Heat-bath dynamics of a binary source with two bits of memory

A doubly infinite stationary sequence of bits continues with a 1 after 00, 01, 10 and 11 with probabilities 1/2, 1/3, 1/4 and 1/2. At rate 1 each site is redrawn given all the others. Bound the generator's gap Δ in equilibrium.

All bounds are rounded outwards (lower ones down, upper ones up). The percentage width comes from the printed bounds.

Minus the generator is H = Σhᵢ, with projectors hᵢ = 1 − (conditional average over site i). In each context, with a dot for that site, the odds of 0:1 are
1:2 in 00·00
3:2 in 00·01 10·00
2:1 in 00·10 01·00
1:1 in 00·11 11·00
6:1 in 01·01 10·10
4:3 in 01·10
2:3 in 01·11 11·10
9:2 in 10·01
3:1 in 10·11 11·01
1:3 in 11·11

Path coupling gives Δ ≥ κ if a one-site difference between two copies always heals faster, by κ, than it spreads. It spreads to a neighbour at the difference of that neighbour's two flip rates. The worst contexts, one for each net rate:
context | healing rate | spreading rates at offsets −2,−1,1,2 | net
0011·1111 | 1 | 1/6, 16/35, 1/2, 3/20 | −23/84
0011·1110 | 1 | 1/6, 16/35, 1/2, 6/35 | −31/105
1111·1111 | 1 | 3/20, 1/2, 1/2, 3/20 | −3/10
0111·1111 | 1 | 6/35, 1/2, 1/2, 3/20 | −9/28
0111·1110 | 1 | 6/35, 1/2, 1/2, 6/35 | −12/35
So it fails.

H² is H plus anticommutators, and only nearby ones can be negative. They obey {hᵢ,hⱼ} ≥ −c(hᵢ + hⱼ), with c the largest canonical correlation below 1 between the two sites, given the rest. The leading cases at each distance, one for each nonzero value:
context | joint weights | c²
00··00 | [[1,2], [2,1]] | 3²/(3·3·3·3) = 1/9
00··01 | [[3,2], [6,1]] | 9²/(5·7·9·3) = 3/35
00··11 | [[3,3], [2,3]] | 3²/(6·5·5·6) = 1/100
01··10 | [[12,2], [2,3]] | 32²/(14·5·14·5) = 0.209
01··11 | [[6,2], [1,3]] | 16²/(8·4·7·5) = 8/35
10··01 | [[9,6], [6,1]] | 27²/(15·7·15·7) = 81/1225
11··11 | [[3,1], [1,3]] | 8²/(4·4·4·4) = 1/4
00·0·00 | [[3,6], [6,4]] | 24²/(9·10·9·10) = 16/225
00·0·01 | [[9,6], [18,4]] | 72²/(15·22·27·10) = 16/275
00·0·10 | [[6,3], [12,2]] | 24²/(9·14·18·5) = 16/315
00·0·11 | [[3,3], [6,2]] | 12²/(6·8·9·5) = 1/15
01·0·11 | [[6,6], [3,1]] | 12²/(12·4·9·7) = 1/21
10·0·11 | [[9,9], [6,2]] | 36²/(18·8·15·11) = 3/55
11·0·11 | [[3,3], [3,1]] | 6²/(6·4·6·4) = 1/16
So c ≤ 1/2 and 4/15 at distances 1 and 2: H² ≥ (1 − 2Σc)H has coefficient −8/15 and fails.

The transfer matrix on 00, 01, 10, 11 is [[6,6,0,0], [0,0,8,4], [9,3,0,0], [0,0,6,6]]/12. From (x − 1)(24x³ + 2x − 1) = 0 its top eigenvalue is 1, with left vector (9, 6, 6, 4) and right (1, 1, 1, 1). So P(000) = 9/50, P(001) = 9/50, P(010) = 4/25, P(011) = 2/25, P(100) = 9/50, P(101) = 3/50, P(110) = 2/25, P(111) = 2/25.

Upper bounds. A test function Σₓe^(ikx)uₓ gives Δ ≤ f/S, its Dirichlet form over its variance, per site. Below, [w] is 1 where the string w occurs and 0 elsewhere. For u = [0] at k = π/2, f sums probability × rate × |change|² over one direction of each move that contributes: 00(1→0)00 9/100 × 1/3 × 1; 00(1→0)01 3/100 × 3/5 × 1; 00(1→0)10 3/100 × 2/3 × 1; 00(1→0)11 3/100 × 1/2 × 1; 10(1→0)00 3/100 × 3/5 × 1; 10(1→0)01 1/100 × 9/11 × 1; 10(1→0)10 1/100 × 6/7 × 1; 10(1→0)11 1/100 × 3/4 × 1; 01(1→0)00 3/100 × 2/3 × 1; 01(1→0)01 1/100 × 6/7 × 1; 01(1→0)10 1/50 × 4/7 × 1; 01(1→0)11 1/50 × 2/5 × 1; 11(1→0)00 3/100 × 1/2 × 1; 11(1→0)01 1/100 × 3/4 × 1; 11(1→0)10 1/50 × 2/5 × 1; 11(1→0)11 1/50 × 1/4 × 1. S is the Fourier sum of the covariances at all distances. The best few distinct bounds from each length of string, with k the best multiple of π/2 or π/3 for each u:
u | mean | covariance at distance 0, 1, … | k | S | f | Δ ≤
[0] | 3/5 | 6/25, 0, −1/50 | π/2 | 0.283 | 0.209 | 0.739
[00] | 9/25 | 144/625, 63/1250, −99/2500 | 2π/3 | 0.2262 | 0.1763 | 0.780
[11] | 4/25 | 84/625, 34/625, 9/625 | 0 | 0.2772 | 1623/7000 | 0.837
[010] | 4/25 | 84/625, −16/625, 2/1875 | 2π/3 | 0.1915 | 1528/9625 | 0.829
[111] | 2/25 | 46/625, 21/625, 17/1250 | 0 | 0.1765 | 579/3500 | 0.938
[0010] | 3/25 | 66/625, −9/625, −9/625, 39/2500 | 2π/3 | 0.16805 | 0.16131 | 0.960
Optimizing u on 3, 4, 5, 7, 9 sites (4, 8, 16, 64, 256 parameters, 0.8 s) gives Δ ≤ 0.6327, 0.6300, 0.6291, 0.6289, 0.6289 at k = 29π/48.

Lower bounds. Let εₘ be the least nonzero level of m consecutive terms with the worst fixed boundary. Terms more than 2 apart commute, so their products are ≥ 0, and ‖h‖ ≤ 1. Squaring the block and adding its translates, as Knabe did, then gives Δ ≥ (mεₘ − 2²)/(m − 2). Gosset and Mozgunov's weights j(m + 1 − j) on the terms give (225/196)(ε₈ − 8/15) at m = 8. A semidefinite program also finds a γ for which H² − γH splits into positive m-term pieces and positive distant products, so Δ ≥ γ.
m | largest matrix | εₘ ≥ | that boundary | Knabe | Gosset–Mozgunov | unknowns in the program | γ | seconds
3 | 8 | 0.5433 | 11…11 | none | none | 96 | 0.593 | 0.09
4 | 16 | 0.6081 | 11…11 | none | none | 448 | 0.615 | 0.2
5 | 32 | 0.6013 | 11…11 | none | none | 1920 | 0.6257 | 3
6 | 64 | 0.6071 | 11…11 | none | none | – | not run | 0.06
7 | 128 | 0.6236 | 00…00 | 0.0730 | none | – | not run | 0.1
8 | 256 | 0.6224 | 00…11 | 0.1632 | 0.102 | – | not run | 0.5

So 0.6257 ≤ Δ ≤ 0.6289, a width of 0.51% of the upper bound.